Bottom of the lowest band, from local energies, in an oblique lattice with plane group p2

A particle in the infinite continuum has H = −∇² + V, where

V = C₁ + C₂
C₁ = cos y
C₂ = cos(x − y)

The coordinates are the phases bᵢ·r of the cell's reciprocal basis, so ∇² = ∂x² + 0.5∂x∂y + 2∂y², with energies in units of ħ²b₁²/2m. Reciprocal vectors G = (h, j) have integer entries, and |G|² = h² + 0.5hj + 2j². Bound the least energy E₀, which is measured from V's mean.

Bounds are rounded outwards (lower ones down, upper ones up). Percentages come from the printed numbers.

Term by term, V ≥ v = −(1×1 + 1×1) = −2. To improve on E₀ ≥ −2, write H = (∇ + ∇S)†·(∇ + ∇S) + ε, with S real and periodic. Here ε = V + ∇²S − |∇S|² is the local energy of exp(−S). The first term is nonnegative and annihilates exp(−S), so min ε ≤ E₀ ≤ max ε (Barta).

Build S from C₁ and C₂. Each symmetrized wave C below has −∇²C = tC, so its coefficient in ∇Cᵢ·∇Cⱼ is that in CᵢCⱼ times (tᵢ + tⱼ − t)/2.

wave | t | size at most
C₁ | 2 | 1
C₂ | 2.5 | 1
C₃ = cos x | 1 | 1
C₄ = cos(x − 2y) | 8 | 1
C₅ = cos 2y | 8 | 1
C₆ = cos(2x − 2y) | 10 | 1

C₁² = 1/2 + (1/2) C₅, so |∇C₁|² = 1 − C₅
C₁C₂ = (1/2) C₃ + (1/2) C₄, so ∇C₁·∇C₂ = (7/8) C₃ − (7/8) C₄
C₂² = 1/2 + (1/2) C₆, so |∇C₂|² = 5/4 − (5/4) C₆

For S = s₁C₁ + s₂C₂, ε has mean −s₁² − 1.25 s₂², and its terms include C₁ times 1 − 2 s₁ and C₂ times 1 − 2.5 s₂.

The coefficients 0.5 and 0.4 would make ∇²S cancel V. Tuned for a term-by-term estimate, S = 0.16 C₁ + 0.39 C₂ gives
ε = −0.215725 + 0.68 C₁ + 0.025 C₂ − 0.1092 C₃ + 0.1092 C₄ + 0.0256 C₅ + 0.190125 C₆.
The waves add up to at most 1.1392 in size, so E₀ ≥ −1.355.

Tuned for the true minimum, S = 0.3 C₁ + 0.26 C₂ gives
ε = −0.1745 + 0.4 C₁ + 0.35 C₂ − 0.1365 C₃ + 0.1365 C₄ + 0.09 C₅ + 0.0845 C₆.
At (0, π), ε ≈ −0.750, and subdivision proves −0.849 ≤ ε ≤ 0.76 everywhere.

Since min ε is concave in S, it can be maximized numerically, and then proved by subdivision. The listed waves join S in order of their terms' sizes in the last ε above. The shortfall is measured from the upper end of −0.451848 ≤ E₀ ≤ −0.451847, which Ritz's method and a Schur complement give in 468 fully symmetric functions (the ground state is positive, so it has that symmetry).

waves in S | rounded coefficients of C₁, C₂ | E₀ ≥ | relative shortfall | time
C₁ and C₂ | 0.30, 0.26 | −0.849 | 88% | 18 ms
+ C₃, C₄ | 0.36, 0.30 | −0.649 | 44% | 45 ms
+ C₅, C₆ | 0.41, 0.32 | −0.550 | 22% | 43 ms
+ 6 more from the previous row's ε | 0.45, 0.36 | −0.493 | 9.1% | 91 ms
+ 12 more from the previous row's ε | 0.47, 0.37 | −0.463 | 2.5% | 0.3 s
+ 24 more from the previous row's ε | 0.48, 0.37 | −0.45265 | 0.18% | 0.7 s

The dual of the first row minimizes the energy over densities subject only to the uncertainty relation ⟨−∇²⟩ ≥ ⟨C₁⟩²/⟨1 − C₅⟩ and those for other mixtures of C₁ and C₂. These means are uncertified:

mean of | relaxed density | ground state
C₁ | −0.64 | −0.47
C₂ | −0.60 | −0.41
−∇² | 0.39 | 0.42

Second-order perturbation theory gives −1²×(1/2)/2 − 1²×(1/2)/2.5 ≈ −0.4500, which is provably too high, by about 0.41% of |E₀|.